Weighted cluster bounds for the t–J model on the stub chain at n = 2/3

Spin-½ electrons move on an infinite one-dimensional lattice with sites A, B and C in each cell, and the operators c are projected so that no site is doubly occupied. Each cell's bonds, with the far end's cell offset in brackets, are of two types:
  α (backbone): A–B, B–A(1), with t = 1, J = 0.4
  β (stubs): A–C, with t = 0.7, J = 0.2
Coordination numbers are 3 for A, 2 for B, and 1 for C.

  H = Σ_bonds [−t T_ij + J(S_i·S_j − (1/4) n_i n_j)],

with T_ij = Σ_σ (c†_iσ c_jσ + h.c.), n_i = n_i↑ + n_i↓ and S_i the spin at i. There are n = 2/3 electrons per site, or 2 per cell, and e is the ground-state energy per site. How well do clusters of 2 to 10 sites bound e from below?

Bounds are rounded outwards (lower ones down, upper ones up), and levels are rounded down unless marked “about”. Unless stated otherwise, gaps and percentages come from the printed numbers.

Single bonds. Sharing each site's terms equally among its bonds writes H − μ Σ n_i, with μ = 0.8, as a sum of two-site operators h.
  α, 2 per cell (1 = A, 2 = B): h = −T_12 + 0.4 S_1·S_2 − 0.1 n_1 n_2 − (4/15) n_1 − 0.4 n_2. With N = 0 to 2 electrons the lowest levels are 0, −1/3 − (1/15)√226 ≥ −1.3356 and −16/15.
  β, 1 per cell (1 = A, 2 = C): h = −0.7 T_12 + 0.2 S_1·S_2 − 0.05 n_1 n_2 − (4/15) n_1 − 0.8 n_2. The levels are 0, −8/15 − (1/30)√505 ≥ −1.2825 and −19/15.
A cell has ⟨Σ n_i⟩ = 2, so e ≥ [2 × (−1.3356) − 1.2825 + 0.8 × 2]/3 ≥ −0.7846.

Upper bounds come from trial states. Uncorrelated sites, filled at random, have energy −1/27. A Fermi sea with one fixed spin direction on each site (a net spin of 0.33 per site) gives e ≤ −0.50009. Matrix-product states of bond dimension 16, 40 and 100 give e ≤ −0.55899, −0.56012 and −0.56017. A gap is the distance from a lower bound to −0.56017, relative to the energy −1/27 + 0.56017 ≈ 0.52313 gained over the uncorrelated sites.

Anderson's clusters. Averaging a ground state over the lattice's symmetries keeps its energy and gives equivalent terms equal means. So if a cluster operator h has the same total coefficient, for each type of term, as one cell of H − μ Σ n_i, then 3e − 2μ = ⟨h⟩, which is at least the lowest level λ of h over all sectors of particle number and Sᶻ. Each bound has its own best μ, and a cluster's means refer to a mixture of the lowest states of h with the right density. The table gives the lower bound on e when each total is shared equally, and when the shares are optimized. Sites are named by position, so B1 is site B of cell 1.
row | sites | shape | bonds | largest sector | equal weights | optimized | gap | seconds
(a) | A0 B0 C0 | path | 1α 1β | 6 | −0.75601 | −0.75601 | 37% | <0.1
(b) | B0 A1 B1 C1 | star | 2α 1β | 12 | −0.61940 | −0.61940 | 11% | <0.1
(c) | A0 B0 A1 B1 C1 | tree | 3α 1β | 30 | −0.61719 | −0.59456 | 6.6% | 0.1
(d) | A0 B0 A1 B1 C1 A2 | tree | 4α 1β | 90 | −0.60667 | −0.58460 | 4.7% | 0.2
(e) | A0 B0 A1 B1 C1 A2 B2 | tree | 5α 1β | 210 | −0.61471 | −0.58032 | 3.9% | 0.6
(f) | B0 A1 B1 C1 A2 B2 C2 | tree | 4α 2β | 210 | −0.59385 | −0.57931 | 3.7% | 0.3
(g) | B0 A1 B1 A2 B2 C2 A3 B3 | tree | 6α 1β | 560 | −0.62368 | −0.57917 | 3.6% | 0.8
(h) | A0 B0 A1 B1 C1 A2 B2 C2 | tree | 5α 2β | 560 | −0.59468 | −0.57417 | 2.7% | 1
(i) | A0 B0 A1 B1 A2 B2 C2 A3 B3 | tree | 7α 1β | 1680 | −0.62924 | −0.57823 | 3.5% | 5
(j) | A0 B0 A1 B1 C1 A2 B2 C2 A3 | tree | 6α 2β | 1680 | −0.59139 | −0.57182 | 2.2% | 1
(k) | A0 B0 A1 B1 A2 B2 C2 A3 B3 A4 | tree | 8α 1β | 4200 | −0.62242 | −0.57786 | 3.4% | 10
(l) | B0 A1 B1 C1 A2 B2 C2 A3 B3 C3 | tree | 6α 3β | 4200 | −0.58337 | −0.56884 | 1.7% | 8
With equal weights (e), (g), (h), (i) and (k) each lose to some smaller cluster. Optimized, (e) with 7 sites beats every equal-weight row.

Number the sites as listed, from 1. Row (c) has bonds α 12 23 34, β 35. Its optimized weights, at μ = 0.43, round to
  h = −0.44 T_12 − 0.93 T_23 − 0.63 T_34 − 0.7 T_35 + 0.21 S_1·S_2 + 0.54 S_2·S_3 + 0.05 S_3·S_4 + 0.2 S_3·S_5 − 0.2 n_1 n_2 + 0.11 n_2 n_3 − 0.11 n_3 n_4 − 0.05 n_3 n_5 + 0.05 n_1 − 0.48 n_3 − 0.26 n_2 − 0.17 n_4 − 0.43 n_5.
With 0, 1, 2, … electrons the lowest levels are about 0.00, −1.74, −2.44, −2.645, −2.640, −2.02. The proved minimum gives e ≥ [−2.64455 + 0.43 × 2]/3 = −0.59485. A separate certificate, not shown, has less rounded coefficients, and its own minimum over all particle numbers gives −0.59456.

Row (d) has bonds α 12 23 34 46, β 35. Its optimized weights, at μ = 0.3, round to
  h = −0.57(T_12 + T_46)/2 − 1.43(T_23 + T_34)/2 − 0.7 T_35 + 0.3(S_1·S_2 + S_4·S_6)/2 + 0.5(S_2·S_3 + S_3·S_4)/2 + 0.2 S_3·S_5 − 0.36(n_1 n_2 + n_4 n_6)/2 + 0.16(n_2 n_3 + n_3 n_4)/2 − 0.05 n_3 n_5 + 0.26(n_1 + n_6)/2 − 0.56 n_3 − 0.3(n_2 + n_4)/2 − 0.3 n_5.
The levels are about 0.00, −1.64, −2.19, −2.353, −2.354, −2.27, −1.61. The proved minimum gives e ≥ [−2.35388 + 0.3 × 2]/3 ≥ −0.58463. A separate certificate with less rounded coefficients gives −0.58460.

Row (j) has bonds α 12 23 34 46 67 79, β 35 68. In its certificate, at μ = 0.34, h is the sum over rows of the coefficient times the average of the operators.
operators | equal share | mean at equal shares (uncertified) | optimized coefficient, rounded
T_ij on α bonds, total −2:
  T_12, T_79 | 1/3 | 0.71 | −0.21
  T_23, T_67 | 1/3 | 0.52 | −0.6
  T_34, T_46 | 1/3 | 0.54 | −1.19
S_i·S_j on α bonds, total 0.8:
  S_1·S_2, S_7·S_9 | 1/3 | −0.13 | 0.13
  S_2·S_3, S_6·S_7 | 1/3 | −0.09 | 0.29
  S_3·S_4, S_4·S_6 | 1/3 | −0.11 | 0.38
n_i n_j on α bonds, total −0.2:
  n_1 n_2, n_7 n_9 | 1/3 | 0.26 | −0.18
  n_2 n_3, n_6 n_7 | 1/3 | 0.29 | 0.24
  n_3 n_4, n_4 n_6 | 1/3 | 0.31 | −0.26
n_i on A, total −0.34:
  n_1, n_9 | 1/2 | 0.64 | 0.14
  n_3, n_6 | 1/2 | 0.58 | −0.48
n_i on B, total −0.34:
  n_2, n_7 | 2/3 | 0.59 | −0.19
  n_4 | 1/3 | 0.65 | −0.15
The terms that leave no choice add −0.7(T_35 + T_68)/2 + 0.2(S_3·S_5 + S_6·S_8)/2 − 0.05(n_3 n_5 + n_6 n_8)/2 − 0.34(n_5 + n_8)/2.
The levels are about 0.00, −1.15, −1.88, −2.18, −2.363, −2.394, −2.396, −2.367, −2.19, −1.69. The proved minimum gives e ≥ [−2.39577 + 0.34 × 2]/3 ≥ −0.57193. A separate certificate with less rounded coefficients gives −0.57182. Equal weights let ⟨T_12⟩ exceed ⟨T_23⟩ by 0.19, and the optimum brings both to about 0.57.

Reweighting (j) gains 0.01957, or 63% of its gap at equal weights. By the unrounded bounds of separate runs, reweighting only T_ij gives 29% of that gain, only n_i gives 5%, only n_i n_j gives 2% and only S_i·S_j gives 2%. Reweighting all but T_ij gives 73%, all but n_i gives 93%, all but n_i n_j gives 99% and all but S_i·S_j gives 90%.

The gap 0.01165 of (j) splits among the terms of H by the difference of their uncertified means:
term | coefficient per site | mean in the bound | in the best trial state | part of the gap
T_ij on α bonds | −2/3 | 0.57435 | 0.55417 | 0.01345
T_ij on β bonds | −7/30 | 0.52737 | 0.52707 | 0.00007
S_i·S_j on α bonds | 4/15 | −0.10282 | −0.10033 | 0.00066
n_i n_j on α bonds | −1/15 | 0.29978 | 0.30750 | −0.00051
S_i·S_j on β bonds | 1/15 | −0.17823 | −0.20848 | −0.00202
n_i n_j on β bonds | −1/60 | 0.39444 | 0.39561 | −0.00002
These approximate parts add up to 0.01163.

Result: −0.56884 ≤ e ≤ −0.56017, a gap of 1.7%. The lower bound comes from row (l), by a separate certificate that is not shown. The best mean-field energy found, −0.50009, is too high by 0.06008 to 0.06875.